²³Ne in Elliott's model with Majorana exchange, spin–orbit coupling and pairing: Casimir bounds

²³Ne is modelled as two protons and five neutrons in the sd shell, a finite basis of six oscillator orbitals, outside ¹⁶O. In MeV,
H = −0.02 Q·Q − 0.2 M − 0.5 Σl·s − 0.4 P,
where Q = Σ √(16π/5) r²Y₂ is Elliott's quadrupole operator within the shell (oscillator length 1), M sums the exchange of positions over all pairs, Σl·s is the spin–orbit coupling, and P is isovector pairing, which has the eigenvalue 6 on one fully coherent L = S = 0 pair. Bound the ground-state energy E.

Bounds are rounded outwards (lower ones down, upper ones up). Gaps come from the printed numbers.

E is at least the sum of the terms' separate minima, which group theory bounds. Q·Q = 4C − 3L(L + 1) ≤ 4C, with the SU(3) Casimir C = λ² + μ² + λμ + 3λ + 3μ. The orbital symmetry is a Young diagram of 7 boxes, with at most four columns (for the four spin–isospin states), the first two holding at least 5. Its greatest C comes from giving its rows to orbitals (n_z, n_x, n_y) in an extreme order, with λ = Σ(n_z − n_x) and μ = Σ(n_x − n_y). For [4 2 1],
4·(2,0,0) + 2·(1,1,0) + (1,0,1) = (11, 2, 1), so (λ, μ) = (9, 1) and C = 121.
Another order gives 4·(2,0,0) + 2·(1,1,0) + (0,2,0) = (10, 4, 0), so (λ, μ) = (6, 4) and C = 106.
M is fixed by the diagram, as pairs in a row minus pairs in a column: 7 − 4 = 3.
The best eight of the nine diagrams are:
diagram | quanta | (λ, μ) | C | M | −0.08 C − 0.2 M
[4 2 1] | (11, 2, 1) | (9, 1) | 121 | 3 | −10.28
[3 3 1] | 3·(2,0,0) + 3·(1,1,0) + (1,0,1) = (10, 3, 1) | (7, 2) | 94 | 1 | −7.72
[4 1 1 1] | 4·(2,0,0) + (1,1,0) + (1,0,1) + (0,2,0) = (10, 3, 1) | (7, 2) | 94 | 0 | −7.52
[3 2 2] | 3·(2,0,0) + 2·(1,1,0) + 2·(1,0,1) = (10, 2, 2) | (8, 0) | 88 | −1 | −6.84
[3 2 1 1] | 3·(2,0,0) + 2·(1,1,0) + (1,0,1) + (0,2,0) = (9, 4, 1) | (5, 3) | 73 | −3 | −5.24
[2 2 2 1] | 2·(2,0,0) + 2·(1,1,0) + 2·(0,2,0) + (1,0,1) = (7, 6, 1) | (1, 5) | 49 | −6 | −2.72
[3 1 1 1 1] | 3·(2,0,0) + (1,1,0) + (1,0,1) + (0,2,0) + (0,1,1) = (8, 4, 2) | (4, 2) | 46 | −7 | −2.28
[2 2 1 1 1] | 2·(2,0,0) + 2·(1,1,0) + (1,0,1) + (0,2,0) + (0,1,1) = (7, 5, 2) | (2, 3) | 34 | −9 | −0.92

Next, l·s is 1 in d5/2, 0 in s1/2 and −3/2 in d3/2. Filling in that order with protons and with neutrons, Σl·s ≤ [2·1] + [5·1] = 7. The SO(5) quasi-spin Casimir gives P = (7 − v)(23 − v)/8 + [t(t + 1) − T(T + 1)]/2, when v nucleons of isospin t are unpaired. For T ≥ 3/2, its greatest values are 15 at (v, t, T) = (1, 1/2, 3/2), 25/2 at (1, 1/2, 5/2), 10 at (3, 3/2, 3/2), 9 at (1, 1/2, 7/2) and 17/2 at (3, 1/2, 3/2). Together, E ≥ −10.28 − 0.5·7 − 0.4·15 = −19.78 MeV.

The density-matrix conditions DQG (⟨O†O⟩ ≥ 0 for O quadratic in the nucleon operators) and T1, T2 (⟨O†O + OO†⟩ ≥ 0 for cubic O), averaged over isospin with ⟨T²⟩ ≥ 15/4, treat the terms together. The caps Q·Q ≤ 484, M ≤ 3, Σl·s ≤ 7 and P ≤ 15 can be added to them. Gaps to the best upper bound are shares of the quadrupole energy's cap, 9.68 MeV, and the relaxations' means are uncertified.
method | bound | gap | ⟨Q·Q⟩ | ⟨M⟩ | ⟨Σl·s⟩ | ⟨P⟩ | time
separate minima | ≥ −19.78 | 63% | – | – | – | – | –
DQG | ≥ −20.24 | 68% | 560.24 | 5.54 | 1.64 | 17.75 | 50 ms
DQG, caps | ≥ −18.44 | 49% | 484.00 | 3.00 | 4.30 | 15.00 | 60 ms
DQG, T1, T2 | ≥ −16.84 | 33% | 462.96 | 3.92 | 2.08 | 14.37 | 0.5 s
DQG, T1, T2, caps | ≥ −16.67 | 31% | 443.91 | 3.00 | 2.56 | 14.78 | 0.6 s
Hartree–Fock | ≤ −11.43 | – | 407.00 | 2.67 | 2.33 | 3.99 | 90 ms
diagonalization | ≤ −13.68 | – | 399.12 | 2.50 | 1.99 | 10.53 | 0.2 s

The DQG optimum exceeds Q·Q's cap by 76.24, M's cap by 2.54 and P's cap by 2.75. Adding one cap alone raises its bound to −19.12 for Q·Q, −18.85 for M and −19.50 for P, and the other changes nothing to these digits. With T1 and T2, the optimum exceeds M's cap by 0.92. Bounding only the mean of T² admits states of lower isospin, for which these caps needn't hold. In the best trial state, the terms fall short of their caps by 0.02·(484 − 399.12) ≈ 1.70 MeV (Q·Q), 0.2·(3 − 2.50) ≈ 0.10 MeV (M), 0.5·(7 − 1.99) ≈ 2.51 MeV (Σl·s) and 0.4·(15 − 10.53) ≈ 1.79 MeV (P). In all, −16.67 ≤ E ≤ −13.68 MeV, with the lower bound from the row for DQG, T1, T2 and caps, whose own certificate isn't printed. Since no other term can pass its cap, the ground state has ⟨Q·Q⟩ ≥ (13.68 − 0.2·3 − 0.5·7 − 0.4·15)/0.02 ≥ 179.